Rydberg blockade on a king's graph with vacancies (15 atoms), at detuning Δ = 3

15 atoms sit on a square grid of spacing 1 (dots are empty):
  1  .  2  3  4
  5  6  7  8  .
  9 10 11  .  .
  . 12 13 14 15
A radius of 1.6 blockades 32 pairs. No such pair may be doubly excited. In units of half the Rabi frequency, H = −Σ σˣᵢ − Δk on the allowed configurations, where k counts excited atoms and Δ = 3. Bound the lowest energy E₀.

Bounds, including those on Hψ/ψ, ⟨k⟩ and the cliques' levels, are rounded outwards (lower ones down, upper ones up). Widths come from the printed bounds.

Keeping the blockade only inside the cliques {1}, {2,3,7,8}, {4}, {5,6,9,10}, {11,12,13}, {14,15} enlarges the space, which can only lower the energy. Each clique is then a superatom whose drive grows as √size, with lowest level −(3 + √(9 + 4×4))/2 = −4, −(3 + √(9 + 4×3))/2 > −3.792, −(3 + √(9 + 4×2))/2 > −3.562 and −(3 + √(9 + 4×1))/2 > −3.303, so E₀ ≥ −2×4 − 3.792 − 3.562 − 2×3.303 = −21.96.

Off-diagonal elements are ≤ 0, so E₀ ≥ min Hψ/ψ for any ψ > 0 (Barta). The N(k) configurations with k excitations leave at most F(k) atoms free to be excited. Take ψ = 1.42ᵏ. Then Hψ/ψ (last column) is lowest for an excited set that leaves the most free:
k | N | such a set | its free atoms | F | −k/1.42 − 3k − 1.42F ≥
0 | 1 | {} | {1…15} | 15 | −21.3
1 | 15 | {15} | {1…13} | 13 | −22.17
2 | 73 | {1,15} | {2,3,4,7…13} | 10 | −21.61
3 | 146 | {1,2,4} | {9…15} | 7 | −21.06
4 | 118 | {1,2,4,15} | {9…13} | 5 | −21.92
5 | 34 | {1,2,4,9,15} | {11,13} | 2 | −21.37
6 | 3 | {1,2,4,9,11,15} | {} | 0 | −22.23
So this ψ gives E₀ ≥ −22.23. From above, ψ = 5.1ᵏ weights the rows by N×26.01ᵏ, mostly k = 4 (3.9%), k = 5 (29.1%) and k = 6 (66.8%). The unrounded weights give ⟨k⟩ ≥ 5.625, so E₀ ≤ −(3 + 2/5.1)⟨k⟩ ≤ −19.08.

Now let ψ be any function of k. Barta gives E₀ ≥ −21.74 if every ratio r(k) = ψ(k+1)/ψ(k) has F(k)r(k) ≤ 21.74 − 3k − k/r(k−1). Rounding each down:
  r(0) = 21.74/15 → 1.449
  r(1) = (21.74 − 3 − 1/1.449)/13 → 1.388
  r(2) = (21.74 − 6 − 2/1.388)/10 → 1.429
  r(3) = (21.74 − 9 − 3/1.429)/7 → 1.52
  r(4) = (21.74 − 12 − 4/1.52)/5 → 1.421
  r(5) = (21.74 − 15 − 5/1.421)/2 → 1.61
and finally 21.74 − 18 − 6/1.61 ≈ 0.013 ≥ 0. This is a tridiagonal eigenproblem with squared off-diagonals (k+1)F(k) = 15, 26, 30, 28, 25, 12. Rayleigh's upper bound replaces F(k) by its mean (k+1)N(k+1)/N(k), giving 15, 2²×73/15 ≈ 19.5, 3²×146/73 ≈ 18.0, 4²×118/146 ≈ 12.9, 5²×34/118 ≈ 7.20, 6²×3/34 ≈ 3.18.

Or each excited atom brings its own factor:
atoms | neighbours | factor | true occupation ≈
15 | 15: {14} | 2.62 | 0.91
1 | 1: {5,6} | 2.5 | 0.91
4 | 4: {3,8} | 2.76 | 0.91
14 | 14: {11,13,15} | 0.77 | 0.001
2 | 2: {3,6,7,8} | 1.78 | 0.65
3 | 3: {2,4,7,8} | 0.3 | 0.001
5 | 5: {1,6,9,10} | 0.52 | 0.001
9 | 9: {5,6,10,12} | 2.48 | 0.91
12 | 12: {9,10,11,13} | 0.65 | 0.001
13 | 13: {10,11,12,14} | 1.75 | 0.65
8 | 8: {2,3,4,7,11} | 0.3 | 0.001
7 | 7: {2,3,6,8,10,11} | 1.78 | 0.22
6 | 6: {1,2,5,7,9,10,11} | 0.4 | <0.0001
10 | 10: {5,6,7,9,11,12,13} | 0.33 | 0.001
11 | 11: {6,7,8,10,12,13,14} | 1.75 | 0.22
Of the 390 configurations, none is worse than the first of these three:
  {4} excited, {1,2,5,6,7,9…15} free: −3 − 1/2.76 − 2.5 − 2×1.78 − 0.52 − 0.4 − 2.48 − 0.33 − 2×1.75 − 0.65 − 0.77 − 2.62 ≥ −20.693
  none excited, all free: −2.5 − 2×1.78 − 2×0.3 − 2.76 − 0.52 − 0.4 − 2.48 − 0.33 − 2×1.75 − 0.65 − 0.77 − 2.62 ≥ −20.690
  {4,5,7,12,14} excited, none free: −15 − 1/2.76 − 1/0.52 − 1/1.78 − 1/0.65 − 1/0.77 ≥ −20.685
So E₀ ≥ −20.693, against −22.23 with one factor.

Barta's and Rayleigh's bounds, each optimized separately, with parameters counted after symmetry and widths relative to the 2.2083 that driving provably gains below −18:
  ψ(k), from the two tridiagonal eigenvalues (6 parameters): [−21.7341, −19.1196], 118%
  a factor per excited atom (15 parameters, 0.1 s): [−20.6812, −20.1859], 22%
  × a function of k (20 parameters): [−20.4616, −20.1864], 12%
  × a factor per free atom (32 parameters, 0.3 s): [−20.2425, −20.2067], 1.6%
  × pair factors at distance 2 in the blockade graph (61 parameters, 0.7 s): [−20.2323, −20.2069], 1.2%
  eigenvector (all 390 configurations): [−20.2084, −20.2083]

Eigenvectors also give E₀ ≥ −18.8699 at Δ = 2.75 and −21.5664 at 3.25. By concavity in Δ, the ground state's ⟨k⟩ lies between 4(20.2083 − 18.8699) = 5.3536 and 4(21.5664 − 20.2083) = 5.4324. So a measurement finds one of the 3 maximum independent sets with probability ≥ ⟨k⟩ − 5 ≥ 0.3536 (numerically 0.53).